Tangent bounds for a 2D quantum dot with 16 electrons (10 up, 6 down) at coupling 4

In the 2D continuum and in oscillator units, 16 electrons (10 up, 6 down) have H = Σ (pᵢ² + rᵢ²)/2 + Σ 4/rᵢⱼ, with 120 pairs. Bound the lowest energy E.

Final and intermediate bounds are rounded outwards (lower ones down, upper ones up), with their coefficients rounded in the safe direction. Gaps come from the printed bounds.

1. No repulsion. The shells hold 1, 2, 3, 4 up and 1, 2, 3 down, with 28 quanta in all, so E ≥ 28 + 16 = 44.

2. One tangent. 1/r is convex in r², so 1/r ≥ 3/(2d) − r²/(2d³) for any d > 0, which leaves a solvable oscillator. The sum of rᵢⱼ² is the particle number times the sum of squared distances from the centre of mass, so only the relative modes soften, to a frequency Ω. Here Ω² = 1 − 64/d³ and the constant is 720/d. Filling shells, the relative modes give at least 43Ω. At and near the optimized d:
d = 4.2: Ω = √(1 − 64/4.2³) ≥ 0.3690 and E ≥ 1 + 43·0.3690 + 720/4.2 ≥ 188.2
d = 5.2: Ω = √(1 − 64/5.2³) ≥ 0.7381 and E ≥ 1 + 43·0.7381 + 720/5.2 ≥ 171.1

3. A tangent for each kind of pair. Take d = 4.1 for the 60 ↑↓ pairs, 4.2 for the 45 ↑↑ pairs and 4.2 for the 15 ↓↓ pairs.
The ↑ and ↓ clouds oscillate against each other at √(1 − 64/4.1³) ≥ 0.2672.
Within ↑ there are at least 29 quanta with zero-point motion, at √(1 − 40/4.2³ − 24/4.1³) ≥ 0.3344.
Within ↓ there are at least 13 quanta with zero-point motion, at √(1 − 24/4.2³ − 40/4.1³) ≥ 0.3093.
E ≥ 1 + 0.2672 + 29·0.3344 + 13·0.3093 + 360/4.1 + 270/4.2 + 90/4.2 ≥ 188.5.

4. A determinant. Fill the unit oscillator's orbitals, labelled by right and left circular quanta: (0,0) (1,0) (0,1) (2,0) (1,1) (0,2) (3,0) (2,1) (1,2) (0,3) for spin up; (0,0) (1,0) (0,1) (2,0) (1,1) (0,2) for spin down. The pair distribution follows from the form factors ⟨a|e^(ik·r)|b⟩, quoted without e^(−x/2), where x = k²/2. Each mode contributes the Laguerre polynomial Lₙ(y) on the diagonal, and the squared modulus (m!/n!)y^(n−m)[Lₘ^(n−m)(y)]² between m < n quanta, with y = x/2.
The diagonal form factors sum to 16 − 14x + 3x² − x³/6, whose square is 256 − 448x + 292x² − 268x³/3 + 41x⁴/3 − x⁵ + x⁶/36.
Exchange removes the sum of all squared moduli, 10 + 10x² − 5x³ + 25x⁴/12 − x⁵/3 + x⁶/36 (spin up) and 6 + 4x² − x³ + x⁴/4 (spin down).
Halving the rest, Σ⟨e^(ik·rᵢⱼ)⟩ = (120 − 224x + 139x² − 125x³/3 + 17x⁴/3 − x⁵/3)e^(−x). By Fourier transformation, xʲe^(−x) adds to ⟨rˢ⟩ the Gaussian's value times (−s/2)(1 − s/2)…(j − 1 − s/2).
In Σ⟨1/rᵢⱼ⟩ the powers of x count as 1, 1/2, 3/4, 15/8, … times √(π/2), which gives (120 − 112 + 417/4 − 625/8 + 595/16 − 315/32)·√(π/2) ≤ 77.040.
No particle can lose a quantum, so the centre of mass is in its ground state, and the relative motion has the oscillator energy 28 + 15 = 43, half of it kinetic.

5. The upper bound. Stretching only the relative coordinates by t gives ⟨H⟩ ≤ 1 + 43/(2t²) + 43t²/2 + 308.16/t. At t = 2, E ≤ 246.5.

Result: 188.5 ≤ E ≤ 246.5. Relative to the trial energy's rise above step 1, 202.5, the gaps are 28.8% (one tangent) and 28.6% (tangents by spin). The trial state's pairs have an rms distance of 2·√(16·43/120) ≈ 4.79 and a mean 1/r of 0.321, where step 2's tangent at d = 4.2 credits them with 0.202.

The single tangent and the same determinant at other couplings, with gaps relative to the upper bound's rise above 44:
Coupling 0.8: 80.29 ≤ 1 + 43·√(1 − 12.8/2.9³) + 144/2.9 ≤ E ≤ 1 + (43/2)(1.3² + 1/1.3²) + 61.632/1.3 ≤ 97.47, a gap of 32.1%
Coupling 2.4: 139.08 ≤ 1 + 43·√(1 − 38.4/3.6³) + 432/3.6 ≤ E ≤ 1 + (43/2)(1.7² + 1/1.7²) + 184.896/1.7 ≤ 179.34, a gap of 29.7%
Coupling 6: 242.59 ≤ 1 + 43·√(1 − 96/4.7³) + 1080/4.7 ≤ E ≤ 1 + (43/2)(2.2² + 1/2.2²) + 462.24/2.2 ≤ 319.62, a gap of 27.9%
Coupling 10: 336.6 ≤ 1 + 43·√(1 − 160/5.5³) + 1800/5.5 ≤ E ≤ 1 + (43/2)(2.6² + 1/2.6²) + 770.4/2.6 ≤ 445.9, a gap of 27.2%
Coupling 20: 529.6 ≤ 1 + 43·√(1 − 320/6.9³) + 3600/6.9 ≤ E ≤ 1 + (43/2)(3.3² + 1/3.3²) + 1540.8/3.3 ≤ 704.1, a gap of 26.4%